Bounding H² instead of H: ten Majorana fermions with five couplings

The γᵢ are Hermitian, with γᵢγⱼ + γⱼγᵢ = 2δᵢⱼ, and act on 32 states, of both fermion parities. A string is a Hermitian product such as iγ₁γ₂, and squares to 1. Enclose the lowest eigenvalue E₀ of
  (a) H = 2γ₁γ₂γ₅γ₉ − 4γ₁γ₃γ₄γ₆ − γ₂γ₄γ₇γ₈ + γ₃γ₄γ₅γ₁₀ + 3γ₆γ₇γ₈γ₉
  (b) H = −4γ₁γ₂γ₅γ₉ − 3γ₁γ₃γ₄γ₆ − 4γ₂γ₄γ₇γ₈ + 3γ₃γ₄γ₅γ₁₀ − γ₆γ₇γ₈γ₉

Bounds are rounded outwards (lower ones down, upper ones up). Percentages come from the rounded numbers as printed.

(a) A sum Σ aP of mutually anticommuting strings squares to Σ a², so it is at least −√(Σ a²). Splitting the terms into such groups,
  −4γ₁γ₃γ₄γ₆ + 2γ₁γ₂γ₅γ₉ + 3γ₆γ₇γ₈γ₉ ≥ −√(16 + 4 + 9) = −√29
  −γ₂γ₄γ₇γ₈ + γ₃γ₄γ₅γ₁₀ ≥ −√(1 + 1) = −√2
and E₀ ≥ −√2 − √29 ≥ −6.7994.

In H², only commuting pairs leave cross terms:
  2(−4γ₁γ₃γ₄γ₆)(γ₃γ₄γ₅γ₁₀) = −8γ₁γ₅γ₆γ₁₀
  2(−γ₂γ₄γ₇γ₈)(3γ₆γ₇γ₈γ₉) = 6γ₂γ₄γ₆γ₉
  2(γ₃γ₄γ₅γ₁₀)(3γ₆γ₇γ₈γ₉) = 6γ₃γ₄γ₅γ₆γ₇γ₈γ₉γ₁₀
So H² = 31 − 8γ₁γ₅γ₆γ₁₀ + 6γ₂γ₄γ₆γ₉ + 6γ₃γ₄γ₅γ₆γ₇γ₈γ₉γ₁₀.

Grouping again,
  6γ₂γ₄γ₆γ₉ − 8γ₁γ₅γ₆γ₁₀ + 6γ₃γ₄γ₅γ₆γ₇γ₈γ₉γ₁₀ ≤ √(36 + 64 + 36) = 2√34
Thus H² ≤ 31 + 2√34 and E₀ ≥ −6.5317.

For an upper bound, start from the uniform mixture with γ₁γ₃γ₄γ₆ = 1, γ₃γ₄γ₅γ₁₀ = −1. With c = cos θ and s = sin θ, U = exp(iθG/2) has U†PU = cP + i·sPG if P anticommutes with G. Apply U in turn for
  G = iγ₁γ₃γ₄γ₇γ₈γ₉, c₁ = 4/5, s₁ = −3/5
  G = iγ₁γ₂γ₃γ₄γ₉γ₁₀, c₂ = 24/25, s₂ = 7/25
  G = iγ₂γ₃γ₅γ₇γ₈γ₁₀, c₃ = 40/41, s₃ = −9/41
Only products of the fixed strings have nonzero means in the starting state, so ⟨γ₁γ₂γ₅γ₉⟩ = −s₂ = −7/25, ⟨γ₁γ₃γ₄γ₆⟩ = c₁c₂c₃ = 768/1025, ⟨γ₂γ₄γ₇γ₈⟩ = −c₂s₃ = 216/1025, ⟨γ₃γ₄γ₅γ₁₀⟩ = −c₂c₃ = −192/205, ⟨γ₆γ₇γ₈γ₉⟩ = s₁c₂ = −72/125. This gives ⟨H⟩ = 2·(−7/25) − 4·(768/1025) − 216/1025 − 192/205 + 3·(−72/125) ≤ −6.4323.

Hence −6.5317 ≤ E₀ ≤ −6.4323, a gap of 1.5% of the trial energy's depth below the spectrum's mean (at 0). Numerically (uncertified) E₀ ≈ −6.5316, so the upper bound has over 99% of the slack.

(b) Grouping the terms,
  −3γ₁γ₃γ₄γ₆ − γ₆γ₇γ₈γ₉ ≥ −√(9 + 1) = −√10
  −4γ₂γ₄γ₇γ₈ − 4γ₁γ₂γ₅γ₉ + 3γ₃γ₄γ₅γ₁₀ ≥ −√(16 + 16 + 9) = −√41
and E₀ ≥ −√10 − √41 ≥ −9.5655.

The cross terms are
  2(−3γ₁γ₃γ₄γ₆)(3γ₃γ₄γ₅γ₁₀) = −18γ₁γ₅γ₆γ₁₀
  2(−4γ₂γ₄γ₇γ₈)(−γ₆γ₇γ₈γ₉) = −8γ₂γ₄γ₆γ₉
  2(3γ₃γ₄γ₅γ₁₀)(−γ₆γ₇γ₈γ₉) = −6γ₃γ₄γ₅γ₆γ₇γ₈γ₉γ₁₀
So H² = 51 − 18γ₁γ₅γ₆γ₁₀ − 8γ₂γ₄γ₆γ₉ − 6γ₃γ₄γ₅γ₆γ₇γ₈γ₉γ₁₀.

Grouping again,
  −8γ₂γ₄γ₆γ₉ − 18γ₁γ₅γ₆γ₁₀ − 6γ₃γ₄γ₅γ₆γ₇γ₈γ₉γ₁₀ ≤ √(64 + 324 + 36) = 2√106
Thus H² ≤ 51 + 2√106 and E₀ ≥ −8.4612.

For an upper bound, start from the uniform mixture with γ₂γ₄γ₇γ₈ = γ₆γ₇γ₈γ₉ = 1. Apply U in turn for
  G = iγ₁γ₄γ₅γ₇γ₈γ₉, c₁ = 4/5, s₁ = −3/5
  G = iγ₂γ₃γ₅γ₇γ₈γ₁₀, c₂ = 4/5, s₂ = 3/5
  G = iγ₁γ₃γ₄γ₇γ₈γ₉, c₃ = 4/5, s₃ = −3/5
Then ⟨γ₁γ₂γ₅γ₉⟩ = −s₁ = 3/5, ⟨γ₁γ₃γ₄γ₆⟩ = −c₁s₃ = 12/25, ⟨γ₂γ₄γ₇γ₈⟩ = c₁c₂c₃ = 64/125, ⟨γ₃γ₄γ₅γ₁₀⟩ = −c₁s₂ = −12/25, ⟨γ₆γ₇γ₈γ₉⟩ = c₁c₃ = 16/25. This gives ⟨H⟩ = −4·(3/5) − 3·(12/25) − 4·(64/125) + 3·(−12/25) − 16/25 = −7.968.

Hence −8.4612 ≤ E₀ ≤ −7.968, a gap of 6.2% of the trial energy's depth below the spectrum's mean (at 0). Numerically E₀ ≈ −8.46116, so the upper bound has over 99% of the slack.